Temple's inequality for two bosons and an impurity on an open chain of three sites

The bonds ⟨ij⟩ are 1–2, 2–3. Two bosons hop with amplitude −t and an impurity with −t′. Two bosons on one site have energy U, and each boson on the impurity's site adds V. Enclose the lowest eigenvalue E₀ for
  (a) t = 3; t′ = 3; U = −2; V = −2
  (b) t = 1; t′ = 3; U = 3; V = −2

Bounds on energies and overlaps are rounded outwards (lower ones down, upper ones up). Percentages come from the rounded numbers as printed.

(a) Let ψ depend on the particles' sites, in the order named. No off-diagonal element is positive, so by Perron–Frobenius some ground state is nonnegative and has every symmetry. Up to the site permutation (1 3), and exchanging the bosons, the amplitudes (with their weights) are ψ₁ on [1,1,1] (2), ψ₂ on [1,1,2] (2), ψ₃ on [1,1,3] (2), ψ₄ on [1,2,1] (4), ψ₅ on [1,2,2] (4), ψ₆ on [1,2,3] (4), ψ₇ on [1,3,1] (4), ψ₈ on [1,3,2] (2), ψ₉ on [2,2,1] (2), ψ₁₀ on [2,2,2] (1). The weight w counts the configurations that share an amplitude. H is symmetric for the squared norm Σ wψ², and ⟨H⟩ = Σ wψ(Hψ)/Σ wψ². On the amplitudes, H acts as
  (Hψ)₁ = −6ψ₁ − 3ψ₂ − 6ψ₄
  (Hψ)₂ = −3ψ₁ − 2ψ₂ − 3ψ₃ − 6ψ₅
  (Hψ)₃ = −3ψ₂ − 2ψ₃ − 6ψ₆
  (Hψ)₄ = −3ψ₁ − 2ψ₄ − 3ψ₅ − 3ψ₇ − 3ψ₉
  (Hψ)₅ = −3ψ₂ − 3ψ₄ − 2ψ₅ − 3ψ₆ − 3ψ₈ − 3ψ₁₀
  (Hψ)₆ = −3ψ₃ − 3ψ₅ − 3ψ₇ − 3ψ₉
  (Hψ)₇ = −3ψ₄ − 3ψ₆ − 2ψ₇ − 3ψ₈
  (Hψ)₈ = −6ψ₅ − 6ψ₇
  (Hψ)₉ = −6ψ₄ − 6ψ₆ − 2ψ₉ − 3ψ₁₀
  (Hψ)₁₀ = −12ψ₅ − 6ψ₉ − 6ψ₁₀

Delete row and column 5. What is left maps (4, 2, 2, 3, 2, 2, 1, 4, 4) to (−48, −22, −22, −36, −24, −22, −12, −50, −48), so none of its levels is below the smallest entry-by-entry ratio of the second vector to the first (Barta). By interlacing, the second level of these equations is at least β = −25/2. Then ⟨(H − E₀)(H − β)⟩ ≥ 0 gives E₀ ≥ ⟨H⟩ − σ²/(β − ⟨H⟩), for a state of variance σ² with ⟨H⟩ < β (Temple), while E₀ ≤ ⟨H⟩.

ψ = (1, 1, 1, 1, 2, 1, 1, 1, 2, 4) has Hψ = (−15, −20, −11, −20, −28, −18, −11, −18, −28, −60), and
  ⟨ψ|ψ⟩ = 2 + 2 + 2 + 4 + 16 + 4 + 4 + 2 + 8 + 16 = 60
  ⟨ψ|Hψ⟩ = −30 − 40 − 22 − 80 − 224 − 72 − 44 − 36 − 112 − 240 = −900
  ⟨Hψ|Hψ⟩ = 450 + 800 + 242 + 1600 + 3136 + 1296 + 484 + 648 + 1568 + 3600 = 13824
So ⟨H⟩ = −900/60 = −15 and σ² = 13824/60 − (900/60)² = 5.4. In terms of the three sums, Temple's bound is (β⟨ψ|Hψ⟩ − ⟨Hψ|Hψ⟩)/(β⟨ψ|ψ⟩ − ⟨ψ|Hψ⟩), so E₀ ≥ [−(25/2)·(−900) − 13824]/[−(25/2)·60 + 900] = −17.16.

ψ = (5, 5, 3, 5, 7, 4, 3, 4, 7, 14) has Hψ = (−75, −76, −45, −76, −110, −60, −45, −60, −110, −210), and
  ⟨ψ|ψ⟩ = 50 + 50 + 18 + 100 + 196 + 64 + 36 + 32 + 98 + 196 = 840
  ⟨ψ|Hψ⟩ = −750 − 760 − 270 − 1520 − 3080 − 960 − 540 − 480 − 1540 − 2940 = −12840
  ⟨Hψ|Hψ⟩ = 11250 + 11552 + 4050 + 23104 + 48400 + 14400 + 8100 + 7200 + 24200 + 44100 = 196356
So ⟨H⟩ = −12840/840 = −107/7 ≤ −15.2857 and σ² = 196356/840 − (12840/840)² ≈ 0.1041. Then E₀ ≥ [−(25/2)·(−12840) − 196356]/[−(25/2)·840 + 12840] = −996/65 ≥ −15.3231. This state's squared overlap with the ground state is at least (β − ⟨H⟩)/(β − E₀) (Eckart), and so by the lower bound at least 0.986.

Hence −15.3231 ≤ E₀ ≤ −15.2857, a gap of 0.40% of the trial energy's depth below the best unsymmetrized configuration (at −6). Numerically (uncertified) E₀ ≈ −15.2914, so the lower bound has 85% of the slack.

(b) Now
  (Hψ)₁ = −ψ₁ − 3ψ₂ − 2ψ₄
  (Hψ)₂ = −3ψ₁ + 3ψ₂ − 3ψ₃ − 2ψ₅
  (Hψ)₃ = −3ψ₂ + 3ψ₃ − 2ψ₆
  (Hψ)₄ = −ψ₁ − 2ψ₄ − 3ψ₅ − ψ₇ − ψ₉
  (Hψ)₅ = −ψ₂ − 3ψ₄ − 2ψ₅ − 3ψ₆ − ψ₈ − ψ₁₀
  (Hψ)₆ = −ψ₃ − 3ψ₅ − ψ₇ − ψ₉
  (Hψ)₇ = −ψ₄ − ψ₆ − 2ψ₇ − 3ψ₈
  (Hψ)₈ = −2ψ₅ − 6ψ₇
  (Hψ)₉ = −2ψ₄ − 2ψ₆ + 3ψ₉ − 3ψ₁₀
  (Hψ)₁₀ = −4ψ₅ − 6ψ₉ − ψ₁₀

Delete row and column 5. What is left maps (2, 1, 1, 2, 1, 3, 3, 2, 3) to (−9, −6, −2, −11, −6, −18, −18, −9, −15), so β = −6.

ψ = (1, 1, 1, 3, 4, 2, 2, 3, 2, 4) has Hψ = (−10, −11, −4, −23, −31, −17, −18, −20, −16, −32), and
  ⟨ψ|ψ⟩ = 2 + 2 + 2 + 36 + 64 + 16 + 16 + 18 + 8 + 16 = 180
  ⟨ψ|Hψ⟩ = −20 − 22 − 8 − 276 − 496 − 136 − 144 − 120 − 64 − 128 = −1414
  ⟨Hψ|Hψ⟩ = 200 + 242 + 32 + 2116 + 3844 + 1156 + 1296 + 800 + 512 + 1024 = 11222
So ⟨H⟩ = −1414/180 = −707/90 ≤ −7.8555 and σ² = 11222/180 − (1414/180)² ≈ 0.6347. Then E₀ ≥ [−6·(−1414) − 11222]/[−6·180 + 1414] = −1369/167 ≥ −8.1977.

ψ = (5, 5, 3, 11, 15, 8, 8, 10, 8, 16) has Hψ = (−42, −39, −22, −88, −118, −64, −65, −78, −62, −124), and
  ⟨ψ|ψ⟩ = 50 + 50 + 18 + 484 + 900 + 256 + 256 + 200 + 128 + 256 = 2598
  ⟨ψ|Hψ⟩ = −420 − 390 − 132 − 3872 − 7080 − 2048 − 2080 − 1560 − 992 − 1984 = −20558
  ⟨Hψ|Hψ⟩ = 3528 + 3042 + 968 + 30976 + 55696 + 16384 + 16900 + 12168 + 7688 + 15376 = 162726
So ⟨H⟩ = −20558/2598 ≤ −7.9130 and σ² = 162726/2598 − (20558/2598)² ≈ 0.0194. Then E₀ ≥ [−6·(−20558) − 162726]/[−6·2598 + 20558] ≥ −7.9232. This state's squared overlap with the ground state is at least 0.994.

Hence −7.9232 ≤ E₀ ≤ −7.9130, a gap of 0.17% of the trial energy's depth below the best unsymmetrized configuration (at −2). Numerically E₀ ≈ −7.9162, so the lower bound has 69% of the slack.